Is the CCSD density matrix that of any state? Boroxine (B₃H₃O₃) with B1–H1 at 1.4 Å, (8e, 8o)

The model geometry is planar D3h, with these bond lengths in Å: B1–O1, B1–O3, B2–O1, B2–O2, B3–O2, B3–O3 1.36; B1–H1, B2–H2, B3–H3 1.17. Angle: O3–B1–O1 120°. From there B1–H1 is set to 1.4 Å, the pieces moving rigidly. H is the Coulomb Hamiltonian of 8 electrons in the 8 natural orbitals of a ¹A₁ CASSCF/6-31G solution, with 17 inner orbitals (9 a₁, 1 a₂, 1 b₁, 6 b₂) kept full. This finite model is defined by its integrals in double precision, and its lower bounds say nothing about the continuum.

Orbitals (C2v labels; main atomic weights):
1 (b₁): π(B1–O1, B1–O3); O1/O3 2p 77%, B1 2p 16%
2 (a₁): σ(B1–O1, B1–O3); O1/O3 2p 63%, B1 2s 21%
3 (b₂): σ(B1–O1, B1–O3); O1/O3 2p 68%, B1 2p 21%
4 (a₁): σ(B1–H1); H1 1s 50%, B1 2p 34%
5 (a₁): σ*(B1–H1); H1 1s 46%, B1 2s 35%
6 (a₁): σ*(B1–O1, B1–O3); B1 2p 37%, B1 2s 23%, O1/O3 2p 20%
7 (b₂): σ*(B1–O1, B1–O3); B1 2p 51%, O1/O3 2p 16%, non-valence 21%
8 (b₁): π*(B1–O1, B1–O3); B1 2p 71%, O1/O3 2p 19%

The determinant Φ with occupations |22220000⟩ lies at −300.5219 hartree. E is H's lowest singlet eigenvalue, in millihartree (mEh) from there, and −E will be called the correlation energy. Which positivity conditions do the CCSD moments break, and does that take the CCSD energy below E?

Energy bounds are rounded outwards (lower ones down, upper ones up), and the Hartree–Fock, MP2, CCSD and CCSD(T) energies towards E. The bounds' gaps, and the percentages that follow, come from the printed numbers.

⟨H⟩ is linear in the one- and two-electron density matrices (the moments), so its minimum under conditions that every state obeys is a lower bound, here certified in interval arithmetic. The minimizing moments are called the optimum. With annihilators a, occupations n = a†a and their total N, ⟨B†B⟩ ≥ 0 for any linear combination B of monomials aa (D), a†a† (Q) or a†a (G). For aaa (T1) or a†aa (T2), the three-electron terms cancel in ⟨B†B + BB†⟩ ≥ 0. The moments are spin-invariant, and obey the sum rules ⟨X(N − 8)⟩ = ⟨XS_z⟩ = 0 for X = 1 or a†a.

Full CI (492 ¹A₁ functions) gives a state Ψ with the leading weights |22220000⟩ 0.965, |22202000⟩ 0.014, |21120110⟩ 0.0037, |12120011⟩ 0.0026, |11220101⟩ 0.0024, |02220002⟩ 0.0022. Ψ proves E ≤ −67.198 and is numerically exact, so a lower bound's gap to that is its own slack. MP2, CCSD (iterated from the CISD amplitudes) and CCSD(T) are floating-point values for the same H, on the restricted Hartree–Fock solution that Φ relaxes to. Its HOMO–LUMO gap is 0.90 hartree. In mEh from Φ, it lies at −0.124, MP2 at −49.647, CCSD at −66.911 and CCSD(T) at −67.132.

The CCSD moments are symmetrized matrix elements between its left (Λ) and right states. They obey the sum rules and give its energy, but since the two states differ, squares need not be positive. Like the optima, they are uncertified. In this selection, n with no arrow counts both spins.
rounded mean of | Ψ | CCSD | DQG+T1+T2 | DQG
n₁ | 1.989 | 1.989 | 1.989 | 1.986
n₂ | 1.987 | 1.987 | 1.986 | 1.983
n₃ | 1.985 | 1.985 | 1.985 | 1.983
n₄ | 1.968 | 1.968 | 1.968 | 1.967
n₅ | 0.032 | 0.032 | 0.032 | 0.033
n₆ | 0.016 | 0.016 | 0.016 | 0.018
n₇ | 0.012 | 0.012 | 0.012 | 0.015
n₈ | 0.012 | 0.011 | 0.012 | 0.015
a†₅↑a†₅↓a₄↓a₄↑ | −0.117 | −0.116 | −0.117 | −0.120
a†₈↑a†₈↓a₁↓a₁↑ | −0.047 | −0.047 | −0.047 | −0.051
a†₆↑a†₆↓a₃↓a₃↑ | −0.040 | −0.040 | −0.040 | −0.046

An eigenvalue is the least value of a condition's mean square over B with coefficients of norm 1. For the CCSD moments:
condition | eigenvalue | its operator B
D | −0.00002 | 0.52 a₆↓a₅↑ − 0.52 a₆↑a₅↓ − 0.44 a₅↓a₅↑ + 0.37 a₈↓a₈↑ − 0.35 a₆↓a₆↑ + …
Q | −0.00002 | 0.88 a†₁↑a†₁↓ − 0.31 a†₄↑a†₄↓ + 0.25 a†₂↑a†₄↓ − 0.25 a†₂↓a†₄↑ + …
G | −0.00002 | 0.36 a†₁↑a₈↑ − 0.36 a†₁↓a₈↓ + 0.34 a†₄↑a₆↑ − 0.34 a†₄↓a₆↓ − 0.32 a†₄↑a₅↑ + …
T1 | above −10⁻⁵ | –
T2 | above −10⁻⁵ | –

CCSD violates D, for example on orbitals 1 [π(B1–O1, B1–O3)], 3 [σ(B1–O1, B1–O3)], 7 [σ*(B1–O1, B1–O3)] and 8 [π*(B1–O1, B1–O3)]. Take B₁ = a₃↓a₁↑, B₂ = a₃↑a₁↓ and B₃ = a₈↓a₇↑.
rounded mean of | Ψ | CCSD
B₁†B₁ = n₁↑n₃↓ | 0.987849 | 0.988034
B₂†B₂ = n₁↓n₃↑ | 0.987849 | 0.988034
B₃†B₃ = n₇↑n₈↓ | 0.000931 | 0.000875
B₁†B₂ = a†₁↑a†₃↓a₃↑a₁↓ | −0.000433 | −0.000436
B₁†B₃ = a†₁↑a†₃↓a₈↓a₇↑ | 0.007527 | 0.007604
B₂†B₃ = a†₁↓a†₃↑a₈↓a₇↑ | −0.028690 | −0.028497
For B = B₁ − 4B₂ − 132B₃, the last column gives ⟨B†B⟩ = 0.988034 + 16×0.988034 + 17424×0.000875 + 8×0.000436 − 264×0.007604 − 1056×0.028497 = −0.054222, against 0.734873 in Ψ.

CCSD violates Q, for example on orbitals 1 [π(B1–O1, B1–O3)], 2 [σ(B1–O1, B1–O3)] and 8 [π*(B1–O1, B1–O3)]. Take B₁ = a†₈↑a†₈↓, B₂ = a†₂↑a†₂↓ and B₃ = a†₁↑a†₁↓.
rounded mean of | Ψ | CCSD
B₁†B₁ = (1−n₈↑)(1−n₈↓) = 1 − n₈↑ − n₈↓ + n₈↑n₈↓ | 0.991137 | 0.991341
B₂†B₂ = (1−n₂↑)(1−n₂↓) = 1 − n₂↑ − n₂↓ + n₂↑n₂↓ | 0.002562 | 0.002529
B₃†B₃ = (1−n₁↑)(1−n₁↓) = 1 − n₁↑ − n₁↓ + n₁↑n₁↓ | 0.002363 | 0.002261
B₁†B₂ = a₈↓a₈↑a†₂↑a†₂↓ = a†₂↑a†₂↓a₈↓a₈↑ | −0.012400 | −0.012236
B₁†B₃ = a₈↓a₈↑a†₁↑a†₁↓ = a†₁↑a†₁↓a₈↓a₈↑ | −0.047163 | −0.046633
B₂†B₃ = a₂↓a₂↑a†₁↑a†₁↓ = a†₁↑a†₁↓a₂↓a₂↑ | 0.001000 | 0.000990
For B = B₁ − 4B₂ + 22B₃, the last column gives ⟨B†B⟩ = 0.991341 + 16×0.002529 + 484×0.002261 + 8×0.012236 − 44×0.046633 − 176×0.000990 = −0.002075, against 0.023849 in Ψ.

CCSD violates G, for example on orbitals 1 [π(B1–O1, B1–O3)], 3 [σ(B1–O1, B1–O3)], 7 [σ*(B1–O1, B1–O3)] and 8 [π*(B1–O1, B1–O3)]. Take B₁ = a†₇↑a₁↓, B₂ = a†₈↑a₃↓ and B₃ = a†₁↑a₇↓.
rounded mean of | Ψ | CCSD
B₁†B₁ = n₁↓(1−n₇↑) = n₁↓ − n₁↓n₇↑ | 0.989387 | 0.989546
B₂†B₂ = n₃↓(1−n₈↑) = n₃↓ − n₃↓n₈↑ | 0.987490 | 0.987693
B₃†B₃ = (1−n₁↑)n₇↓ = n₇↓ − n₁↑n₇↓ | 0.000885 | 0.000829
B₁†B₂ = a†₁↓a₇↑a†₈↑a₃↓ = −a†₁↓a†₈↑a₇↑a₃↓ | −0.000196 | −0.000195
B₁†B₃ = a†₁↓a₇↑a†₁↑a₇↓ = −a†₁↑a†₁↓a₇↓a₇↑ | 0.003601 | 0.003557
B₂†B₃ = a†₃↓a₈↑a†₁↑a₇↓ = a†₁↑a†₃↓a₈↑a₇↓ | −0.028690 | −0.028497
For B = B₁ − 6B₂ − 203B₃, the last column gives ⟨B†B⟩ = 0.989546 + 36×0.987693 + 41209×0.000829 + 12×0.000195 − 406×0.003557 − 2436×0.028497 = −0.151739, against 1.660498 in Ψ.

The lower bounds L are:
conditions | L | gap over −E | seconds
DQ | −244.438 | 264% | 0.08
DQG | −75.388 | 12% | 0.1
DQG+T1 | −69.028 | 2.7% | 0.3
DQG+T1+T2 | −67.313 | 0.17% | 2.6
Each comes with an identity ⟨H⟩ − L = a sum of squares, which holds for any moments that obey the sum rules. Split by condition, the certificates found give, in mEh:
certificate | moments | D | Q | G | T1 | T2 | rounding | ⟨H⟩ − L
DQ | Ψ | 78.878 | 98.361 | – | – | – | 0.001 | 177.240
DQ | CCSD | 78.562 | 98.966 | – | – | – | −0.001 | 177.527
DQG | Ψ | 1.064 | 1.154 | 5.972 | – | – | 0.000 | 8.190
DQG | CCSD | 1.068 | 1.134 | 6.276 | – | – | −0.001 | 8.477
DQG+T1 | Ψ | 0.031 | 0.048 | 0.487 | 1.264 | – | 0.000 | 1.830
DQG+T1 | CCSD | 0.033 | 0.047 | 0.737 | 1.301 | – | −0.001 | 2.117
DQG+T1+T2 | Ψ | 0.001 | 0.001 | 0.047 | 0.000 | 0.064 | 0.002 | 0.115
DQG+T1+T2 | CCSD | 0.004 | 0.002 | 0.108 | 0.001 | 0.288 | −0.001 | 0.402

CCSD is at least 0.287 mEh above E (about 0.43% of −E), although no state has its moments. CCSD(T) is at least 0.066 mEh above E (about 0.098% of −E). MP2 is at least 17.551 mEh above E (about 26% of −E).